19 free fermions in a polyomino of 16 squares

· · · A ·
B C D E F
G H I J ·
K L M N ·
· · O P ·

A to P are unit squares. Spinless fermions fill the lowest 19 levels λₙ of the continuum −∇² in their union, which has hard walls. Bound each level and the total energy. Do these levels obey Pólya's conjecture?

Bounds are rounded outwards (lower ones down, upper ones up), and the levels' ratios to Pólya's bound are rounded down. Gaps and percentages come from the printed bounds.

With area 16, the Li–Yau bound on the sum is 2π×19²/16 ≥ 141.7. Cutting the region into rectangles, and freeing each side that isn't entirely wall, lowers every level. A rectangle's levels are π² times the sum of (half-waves/length)² along x and y:

piece | size | hard on | levels/π²
A | 1×1 | left, right, top | 1 + (1/2)² = 5/4; too high: 1 + (3/2)² = 13/4
BCGHKL | 2×3 | left, bottom, top | (1/4)² + (1/3)² = 25/144; (1/4)² + (2/3)² = 73/144; (3/4)² + (1/3)² = 97/144; (3/4)² + (2/3)² = 145/144; (1/4)² + 1 = 17/16; too high: (3/4)² + 1 = 25/16
DE | 2×1 | no side | 0 + 0 = 0; (1/2)² + 0 = 1/4; 0 + 1 = 1; 1 + 0 = 1; (1/2)² + 1 = 5/4; too high: 1 + 1 = 2
F | 1×1 | right, bottom, top | (1/2)² + 1 = 5/4; too high: (3/2)² + 1 = 13/4
IJMNOP | 2×3 | right, bottom | (1/4)² + (1/6)² = 13/144; (1/4)² + (1/2)² = 5/16; (3/4)² + (1/6)² = 85/144; (1/4)² + (5/6)² = 109/144; (3/4)² + (1/2)² = 13/16; (3/4)² + (5/6)² = 181/144; (1/4)² + (7/6)² = 205/144; too high: (5/4)² + (1/6)² = 229/144

Hard partitions raise every level:

piece | size | levels/π²
A, F | 1×1 | 1 + 1 = 2; too high: 1 + 2² = 5
BCDEGHIJKLMN | 4×3 | (1/4)² + (1/3)² = 25/144; (1/2)² + (1/3)² = 13/36; (1/4)² + (2/3)² = 73/144; (3/4)² + (1/3)² = 97/144; (1/2)² + (2/3)² = 25/36; (3/4)² + (2/3)² = 145/144; (1/4)² + 1 = 17/16; 1 + (1/3)² = 10/9; (1/2)² + 1 = 5/4; 1 + (2/3)² = 13/9; (3/4)² + 1 = 25/16; (5/4)² + (1/3)² = 241/144; (1/4)² + (4/3)² = 265/144; 1 + 1 = 2; (5/4)² + (2/3)² = 289/144; too high: (1/2)² + (4/3)² = 73/36
OP | 2×1 | (1/2)² + 1 = 5/4; 1 + 1 = 2; too high: (3/2)² + 1 = 13/4

Crouzeix–Raviart levels μₙ on triangles of diameter at most h give 1/λₙ ≤ 1/μₙ + (0.1893h)² (Liu). This proves λ₂₁ ≥ 21.4, which lets the Lehmann–Goerisch method turn 20 piecewise polynomial Ritz functions into lower bounds. Level by level, there are four lower bounds and two upper ones:

n | ≥ cut | ≥ enclosing 5×5 box | ≥ Liu | ≥ Lehmann | ≤ Ritz | ≤ partitioned
1 | 0 | 0.78 | 1.55 | 1.5592 | 1.5593 | 1.72
2 | 0.89 | 1.97 | 3.21 | 3.2309 | 3.2310 | 3.57
3 | 1.71 | 1.97 | 3.98 | 4.0241 | 4.0242 | 5.01
4 | 2.46 | 3.15 | 5.74 | 5.7721 | 5.7722 | 6.65
5 | 3.08 | 3.94 | 6.10 | 6.1671 | 6.1672 | 6.86
6 | 5.00 | 3.94 | 7.24 | 7.3167 | 7.3168 | 9.94
7 | 5.82 | 5.13 | 8.47 | 8.5781 | 8.5782 | 10.49
8 | 6.64 | 5.13 | 10.03 | 10.1490 | 10.1492 | 10.97
9 | 7.47 | 6.71 | 10.52 | 10.6204 | 10.6206 | 12.34
10 | 8.01 | 6.71 | 11.35 | 11.4965 | 11.4967 | 12.34
11 | 9.86 | 7.10 | 12.39 | 12.5556 | 12.5558 | 14.26
12 | 9.86 | 7.89 | 12.65 | 12.8199 | 12.8200 | 15.43
13 | 9.93 | 7.89 | 14.27 | 14.5201 | 14.5203 | 16.52
14 | 10.48 | 9.86 | 15.26 | 15.4988 | 15.4991 | 18.17
15 | 12.33 | 9.86 | 15.62 | 15.8552 | 15.8555 | 19.74
16 | 12.33 | 10.26 | 16.45 | 16.6699 | 16.6705 | 19.74
17 | 12.33 | 10.26 | 17.19 | 17.4536 | 17.4542 | 19.74
18 | 12.40 | 11.44 | 18.81 | 19.1213 | 19.1239 | 19.74
19 | 14.05 | 11.44 | 19.24 | 19.5880 | 19.5902 | 19.81

Below, bracketing sums the cut and partitioned columns, and the finer Liu row and the last row sum theirs. The other rows are separate runs. Rows with a polynomial degree use Lehmann–Goerisch and Ritz, on meshes that are plain or graded towards the re-entrant corners. Liu's totals are compared with the last upper bound.

method | size | total ≥ | total ≤ | gap/upper | time
bracketing | 5 and 4 pieces | 144 | 244 | 41% | –
Liu, h = 0.50 | 364 edges | 176.6 | – | 17% | 50 ms
Liu, h = 0.13 | 6064 edges | 210.0 | – | 1.4% | 0.8 s
degree 2 | 109 functions | no bound, as Ritz value 20 is 23.44 | 226.5 | – | 8 ms
degree 3 | 259 functions | 207.8 | 214.2 | 3.0% | 30 ms
degree 3, graded | 667 functions | 210.0 | 213.7 | 1.7% | 60 ms
degree 5, graded | 3071 functions | 212.9965 | 213.0049 | 0.0039% | 0.2 s

Pólya's λₙ ≥ 4πn/16 holds for all 19: in order, the levels are at least 1.98, 2.05, 1.70, 1.83, 1.57, 1.55, 1.56, 1.61, 1.50, 1.46, 1.45, 1.36, 1.42, 1.40, 1.34, 1.32, 1.30, 1.35, 1.31 times as high. Summed, it would give 149.2, or 70% of the last upper bound.